Particular solutions in a convex pentagon

The vertices are A(0, 0), B(6, 1), C(7, 3), D(8, 6) and E(0, 5), anticlockwise. Enclose the lowest eigenvalues of the continuum −∇² with hard walls.

Bounds are rounded outwards (lower ones down, upper ones up), and the relative error ε is rounded up.

In polar coordinates about a corner, with θ = 0 on the next side and continuous across the polygon, write [ν] = J_ν(0.793r) sin νθ. If ν is a multiple of 180°/angle, this vanishes on both adjacent sides. The sum u of the terms below solves −∇²u = 0.793²u exactly, and is fitted to be small on the walls. Every fit starts from an accurate finite-element estimate of the level.

corner | angle | terms | r, θ at (3.5, 3) | value there
A | 80.54° | 0.23[2.235] | 4.610, 31.1° | 0.0987
B | 126.03° | 1.21[1.428] + 0.17[2.857] | 3.202, 77.9° | 0.5656
C | 171.87° | −1.23[1.047] + 0.55[2.095] + 0.32[3.142] | 3.500, 108.4° | −0.6991
D | 64.44° | 1.42[2.793] | 5.408, 26.6° | 0.5896
E | 97.13° | 0.86[1.853] − 0.41[3.707] | 4.031, 60.3° | 0.4433

side | u at its midpoint, corner by corner | proved bound on its size along the side
AB | −0.136 + 0.094 + 0.053 = 0.011 | 0.031
BC | 0.001 + 0.060 − 0.029 = 0.032 | 0.033
CD | −0.0525 + 0.0567 + 0.0037 = 0.0079 | 0.018
DE | 0.0029 + 0.2603 − 0.2769 = −0.0137 | 0.020
EA | −0.170 + 0.405 − 0.215 = 0.020 | 0.027

On the disc of radius 2.35 about (3.5, 3), the angular mean of u is 0.998 J₀(0.793r), whose square integrates to 0.998²π×2.35²(J₀² + J₁²), with J₀ = 0.303 and J₁ = 0.582 at the rim. So ‖u‖ ≥ 2.72. Then ε = (wall maximum)√area/‖u‖ ≤ 0.033√34.5/2.72 ≤ 0.072, and Moler–Payne puts a level between 0.793²/(1 ± ε), in [0.586, 0.678]. It is λ₁, since finite elements prove λ₂ ≥ 1.21. Longer sums, with the wavenumber refitted, give:

terms | relative error ε | lower | upper | time
16 | 0.024 | 0.616 | 0.647 | 0.1 s
24 | 0.0017 | 0.6303 | 0.6325 | 0.2 s
32 | 0.00033 | 0.63118 | 0.63161 | 0.2 s
40 | 1.4×10⁻⁵ | 0.631387 | 0.631405 | 0.3 s
48 | 3.3×10⁻⁶ | 0.6313938 | 0.6313981 | 0.3 s

With one corner left out and all 32 terms placed at the others, ε is 0.015 without B (ν = 1.428), 0.0076 without C (ν = 1.047), 0.0016 without E (ν = 1.853), 0.00057 without A (ν = 2.235) and 0.00054 without D (ν = 2.793).

Higher levels are enclosed in the same way, and numbered by finite-element bounds on their neighbours.

level | the one before ≤ | the next ≥ | ε, 48 terms | enclosure
2 | 0.632 | 1.89 | 1.1×10⁻⁶ | 1.2217559 to 1.2217587
3 | 1.23 | 2.07 | 2.9×10⁻⁶ | 1.922261 to 1.922273
4 | 1.93 | 2.60 | 4.8×10⁻⁶ | 2.103991 to 2.104012